Finite-size gap criteria for a qutrit chain with a matrix-product ground state

On an infinite chain with the states |0⟩, |1⟩, |2⟩, Ω has amplitudes ⋯A(s₁)A(s₂)⋯, where
A(0) = [[2,1], [2,2]]
A(1) = [[1,1], [−1,1]]
A(2) = [[1,−2], [−2,−3]]
In H = Σhᵢ, each h projects 2 adjacent sites on the kernel of their density matrix in Ω. Bound the bulk gap Δ.

All bounds are rounded outwards (lower ones down, upper ones up). The percentage width comes from the printed bounds, as does the percentage after “at least”, which is rounded down.

The entries of A(s₁)A(s₂) give the 2-site states that occur in Ω:
(1,1): 6|00⟩ + |01⟩ + 4|10⟩ − |12⟩ − 2|20⟩ + 3|21⟩ + 5|22⟩
(1,2): 4|00⟩ + 3|01⟩ − 7|02⟩ + 3|10⟩ + 2|11⟩ − 5|12⟩ − 3|20⟩ − |21⟩ + 4|22⟩
(2,1): 8|00⟩ − 2|02⟩ − 2|11⟩ − 3|12⟩ − 10|20⟩ + |21⟩ + 4|22⟩
(2,2): 6|00⟩ + 4|01⟩ − 10|02⟩ + |10⟩ − |12⟩ − 8|20⟩ − 5|21⟩ + 13|22⟩
They span 4 of 9 dimensions. Products of length 2 span all 2×2 matrices and 3 sites have exactly 4 zero-energy states. So on any longer stretch those differ only by their end indices, and Ω is the infinite chain's only one. The range of h is the orthogonal complement, spanned by these vectors:
|00⟩ − 3|01⟩ − 2|02⟩ + |10⟩ + |11⟩ + 2|12⟩ − |22⟩
4|00⟩ + |01⟩ − 3|10⟩ + 2|11⟩ + |12⟩ + 2|20⟩ − |21⟩ − |22⟩
2|02⟩ + 6|11⟩ + |12⟩ − 2|20⟩ − |21⟩
|00⟩ + 5|01⟩ + |10⟩ + 2|11⟩ + 4|12⟩ − 2|20⟩ − 3|22⟩
2|00⟩ − 2|01⟩ + 3|02⟩ + 2|10⟩ − 2|12⟩ + |20⟩ − 6|21⟩

H² is H plus anticommutators, and only those of overlapping terms can be negative. Projectors obey {h₁,h₂} ≥ −c(h₁ + h₂), where c² is the largest eigenvalue x < 1 of h₁h₂. Its distinct blocks with such an x above 0:
On the 27 states connected to |000⟩ h₁ and h₂ have ranks 15 and 15; x = 0.6097
So c ≤ 0.781: H² ≥ (1 − 2c)H has coefficient −0.562 and fails.

Finite-size criteria. Let εₘ be the least nonzero level of m consecutive terms. Here ε₅ ≥ 0.2017, so for weights wⱼ the translates of (Σwⱼhⱼ)² sum to at least ε₅(Σwⱼ)²H/5, by Cauchy–Schwarz. That sum counts the products of terms n apart with weight qₙ = Σwⱼwⱼ₊ₙ. Compared with q₁H², it lacks only products of commuting terms, which are ≥ 0, and h² = h bounds its excess.
Knabe's flat weights: w = (1, 1, 1, 1, 1), q = (5, 4, 3, 2, 1), so 4H² + H ≥ (5²/5)·0.2017H, and Δ ≥ 0.00212.
Gosset and Mozgunov's j(m + 1 − j): w = (5, 8, 9, 8, 5), q = (259, 224, 154, 80, 25), so 224H² + 35H ≥ (35²/5)·0.2017H, and Δ ≥ 0.0643.

The transfer map E(X) = ΣA(s)XA(s)ᵀ is [[6,1,1,6], [1,2,5,9], [1,5,2,9], [9,9,9,14]] on X₁₁,X₁₂,X₂₁,X₂₂. From (x + 4)(x + 3)(x − 5)(x − 26) = 0 its top eigenvalue is λ = 26, with left eigenvector L = [[1,1], [1,2]] and right R = [[22,31], [31,63]]. The next in modulus is 5, so the correlation length is 0.607.

One site has density matrix [[2251,708,−2522], [708,275,−806], [−2522,−806,2934]]/5460. A single mode Σₓe^(ikx)(Oₓ − ⟨O⟩)Ω is orthogonal to Ω, so Δ is at most its energy f/S, where f and S are the Fourier sums over all x of ⟨O₀†HOₓ⟩ and of the connected Cₓ = ⟨O₀†Oₓ⟩. Cₓ and S come from unrounded values:
O | ⟨O⟩ | C₀, C₁, C₂ | f | k | S | Δ ≤
|0⟩⟨0| | 0.412 | 0.242, 0.0128, −0.00196 | 0.2731 + 0.06629 cos k | π | 0.2121 | 0.976
|0⟩⟨1| | 59/455 | 0.0336, 0.00499, −0.00136 | 0.03700 + 0.01685 cos k | 2π/3 | 0.02990 | 0.956
|0⟩⟨2| | −97/210 | 0.324, −0.0134, 0.00307 | 0.3677 + 0.03084 cos k | π | 0.3571 | 0.944
|1⟩⟨0| | 59/455 | 0.395, 0.00499, −0.00136 | 0.4122 + 0.05201 cos k | π | 0.3827 | 0.942
|1⟩⟨1| | 55/1092 | 0.0478, −0.00127, 0.000643 | 0.0568 + 0.000181 cos k | π | 0.0517 | 1.10
|1⟩⟨2| | −31/210 | 0.516, −0.00348, 0.000890 | 0.5372 + 0.06481 cos k | π | 0.5247 | 0.901
|2⟩⟨0| | −97/210 | 0.199, −0.0134, 0.00307 | 0.1964 − 0.01016 cos k | π | 0.2321 | 0.890
|2⟩⟨1| | −31/210 | 0.0286, −0.00348, 0.000890 | 0.02615 − 0.001597 cos k | π | 0.03773 | 0.736
|2⟩⟨2| | 489/910 | 0.249, 0.0191, −0.00158 | 0.267 + 0.0601 cos k | π | 0.206 | 1.01
Optimizing a plane wave of one tensor B that replaces the A's on 1, 2, 3, 4, 5 sites (8, 24, 72, 216, 648 parameters, 2 s) gives Δ ≤ 0.460, 0.435, 0.430, 0.429, 0.429 at k = 0.

The lower bounds from each length follow. A semidefinite program also finds a γ for which H² − γH splits into positive m-term pieces and positive distant products, so Δ ≥ γ.
m | largest matrix | εₘ ≥ | Knabe | Gosset–Mozgunov | unknowns in the program | γ | seconds
2 | 27 | 0.2191 | none | none | 15 | 0.0478 | 0.02
3 | 81 | 0.1666 | none | none | 276 | 0.230 | 0.1
4 | 243 | 0.1784 | none | none | 3003 | 0.350 | 8
5 | 729 | 0.2017 | 0.00212 | 0.0643 | – | not run | 0.4

So 0.350 ≤ Δ ≤ 0.429, a width of 18% of the upper bound. The level ε₅ ≤ 0.2018, with 24, 42, 23, 9, 2% of its energy on successive terms, lies at least 42% below Δ: the ends put it inside the bulk gap.

Multiplying A(0) by t and rebuilding h gives these brackets, from γ on 3 terms and B on 4 sites:
t | correlation length | Δ
1/3 | 1.03 | 0.0151 to 0.0416
1/2 | 0.893 | 0.0743 to 0.109
1 | 0.607 | 0.230 to 0.429
2 | 0.530 | 0.289 to 0.350
3 | 0.536 | 0.248 to 0.282